Ground-state bootstrap of coupled anharmonic modes

On the whole of ℝ², with ħ = 1, H = 0.5p_x² + 0.25p_y² + V and
  V = 0.5x² + 0.5x⁴ + 0.5y² + 0.5y⁴ + 0.25x³ + 0.5xy² + 0.25xy³.
Bound the ground energy E₀ on both sides.

Bounds, including derived ones, are rounded outwards (lower ones down, upper ones up). Widths, growth factors and percentages come from the printed numbers, and keep two significant digits.

The partial derivatives of V are
  V_x = 2x³ + 0.25y³ + 0.75x² + 0.5y² + x
  V_y = 0.75xy² + 2y³ + xy + y
Stationarity, ⟨[H, O]⟩ = 0, gives
  O = xp_x: ⟨p_x²⟩ = 2⟨x⁴⟩ + 0.25⟨xy³⟩ + 0.75⟨x³⟩ + 0.5⟨xy²⟩ + ⟨x²⟩
  O = yp_y: ⟨p_y²⟩ = 1.5⟨xy³⟩ + 4⟨y⁴⟩ + 2⟨xy²⟩ + 2⟨y²⟩
  O = p_x: 2⟨x³⟩ + 0.25⟨y³⟩ + 0.75⟨x²⟩ + 0.5⟨y²⟩ + ⟨x⟩ = 0
  O = p_y: 0.75⟨xy²⟩ + 2⟨y³⟩ + ⟨xy⟩ + ⟨y⟩ = 0
So E₀ = ⟨ε⟩, with ε = 1.5x⁴ + 0.75xy³ + 1.5y⁴ + 0.625x³ + 1.25xy² + x² + y².

Every state has ⟨O†O⟩ ≥ 0, and the ground state also has ⟨O†[H, O]⟩ ≥ 0, as O cannot lower its energy. For O = ∂_x + W, with a polynomial W, these are ⟨P⟩ ≥ 0 and ⟨N⟩ ≥ 0, where
  P = xV_x + W² − W_x, N = ½V_xx − 2WV_x + 0.5W_x² + 0.25W_y², and likewise in the other variables, with their own ⟨p²⟩ from above as the first term of P.

From below:
  O = ∂_x + 0.06 + 1.3x + 0.04y − 0.01x² + 0.1xy + 0.4y²: P₁ = 2.0001x⁴ − 0.002x³y + 0.002x²y² + 0.33xy³ + 0.16y⁴ + 0.724x³ + 0.2592x²y + 1.548xy² + 0.032y³ + 2.6888x² + 0.116xy + 0.0496y² + 0.176x − 0.0952y − 1.2964
  O = ∂_y + 0.04 + 1.7y − 0.15x² − 0.02y²: P₂ = 0.0225x⁴ + 0.006x²y² + 1.5xy³ + 4.0004y⁴ − 0.51x²y + 2xy² − 0.068y³ − 0.012x² + 4.8884y² + 0.176y − 1.6984
  ε − 0.5P₁ − 0.25P₂ = 0.494325x⁴ + 0.001x³y − 0.0025x²y² + 0.21xy³ + 0.4199y⁴ + 0.263x³ − 0.0021x²y − 0.024xy² + 0.001y³ − 0.3414x² − 0.058xy − 0.2469y² − 0.088x + 0.0036y + 1.0728
This equals 0.95 + vᵀGv, where the positive pivots of G's Gaussian elimination show that it is a sum of squares:
  v = (y², xy, x², y, x, 1), G = [0.4199, 0.105, −0.02, 0.0005, −0.018, −0.13; 0.105, 0.0375, 0.0005, 0.006, 0, −0.031; −0.02, 0.0005, 0.494325, −0.00105, 0.1315, −0.19; 0.0005, 0.006, −0.00105, 0.0131, 0.002, 0.0018; −0.018, 0, 0.1315, 0.002, 0.0386, −0.044; −0.13, −0.031, −0.19, 0.0018, −0.044, 0.1228], pivots ≈ 0.42, 0.011, 0.49, 0.010, 0.0024, 0.0025
Hence E₀ ≥ 0.95.

From above:
  O = ∂_x + 2.1x: N₃ = −8.4x⁴ − 1.05xy³ − 3.15x³ − 2.1xy² − 1.2x² + 0.75x + 2.705
  O = ∂_y + 2.6y: N₄ = −3.9xy³ − 10.4y⁴ − 5.2xy² + 0.75xy − 2.2y² + 0.5x + 2.19
  −ε − 0.26N₃ − 0.22N₄ + 0.02V_x + 0.03V_y = 0.684x⁴ + 0.381xy³ + 0.788y⁴ + 0.234x³ + 0.4625xy² + 0.065y³ − 0.673x² − 0.135xy − 0.506y² − 0.285x + 0.03y − 1.1851
This equals −1.5 + vᵀGv:
  v = (y², xy, x², y, x, 1), G = [0.788, 0.1905, −0.03, 0.0325, 0.22, −0.26; 0.1905, 0.06, 0, 0.01125, 0.05, −0.067; −0.03, 0, 0.684, −0.05, 0.117, −0.38; 0.0325, 0.01125, −0.05, 0.014, −0.0005, 0.015; 0.22, 0.05, 0.117, −0.0005, 0.087, −0.1425; −0.26, −0.067, −0.38, 0.015, −0.1425, 0.3149], pivots ≈ 0.79, 0.014, 0.68, 0.0081, 0.0010, 0.0026
Hence E₀ ≤ 1.5.

Give weight 1 to x and y and weight 2 to each momentum. Both conditions, for all O up to a total weight, and stationarity, for products of two such O, form a semidefinite program in the moments. Its least and greatest ⟨H⟩ bound E₀, and its duals are checked exactly. The width between the bounds is relative to the zero-point energy, E₀ − min V ≈ 1.13.

constraints | free moments | lower | upper | width | seconds
⟨V⟩ with position moments only | 14 | −0.0001 | none | — | 0.02
weight 2, without ⟨O†[H, O]⟩ ≥ 0 | 11 | 0.960 | none | — | 0.03
weight 2 (8 operators) | 17 | 0.960 | 1.461 | 0.44 | 0.03
weight 3 (16 operators) | 35 | 1.1328 | 1.150 | 0.015 | 0.1
weight 4 (30 operators) | 52 | 1.1341024 | 1.13429 | 1.7×10⁻⁴ | 0.7
weight 5 (50 operators) | 85 | 1.13410855 | 1.13410873 | 1.6×10⁻⁷ | 3

Trial states give E₀ ≤ 1.1375 (Hartree product) and E₀ ≤ 1.13410857 (44 oscillator states a variable). The bootstrap's upper bound passes the first at weight 4.

With constraints left out at weight 4, each bound's distance from the opposite end of the best interval, [1.13410855, 1.13410857], grows by the factor in brackets:

restriction | lower | upper
momenta appear in no product | 1.1299 (×680) | 1.424 (×1600)
no product of two momenta | 1.134069 (×6.4) | 1.13431 (×1.1)
⟨O†[H, O]⟩ ≥ 0 only to weight 3, stationarity kept | 1.1328 (×210) | 1.150 (×88)
⟨O†O⟩ only to weight 3 | 1.1330 (×180) | 1.1380 (×21)
no O of weight 4 acts on x | 1.13338 (×120) | 1.1440 (×55)

The same constraints bound other means. The further columns are uncertified.

mean of | certified at weight 4 | a loose optimum at weight 2, without ⟨O†[H, O]⟩ ≥ 0 | Hartree product state
x | [−0.12785, −0.12764] | −0.14 | −0.13
y | [0.01584, 0.01600] | 0.015 | 0.0095
x² | [0.32771, 0.32809] | 0.41 | 0.33
y² | [0.24243, 0.24268] | 0.30 | 0.24
xy | [−0.01276, −0.01263] | −0.012 | −0.0012
x⁴ | [0.30027, 0.30054] | 0.19 | 0.30
p_x² | [0.81464, 0.81490] | 0.64 | 0.82

The covariance of x and y is in [−0.01074, −0.01058], so they are anticorrelated. The variance of y is at least 0.242, so the dipole sum rule makes its polarizability at least 8 × 0.242² ≥ 0.468. A Gaussian with variances 0.3 and 0.23, centred at (−0.13, 0.01), gives E₀ ≤ 1.1467, above the best upper bound by 1.1% of the zero-point energy.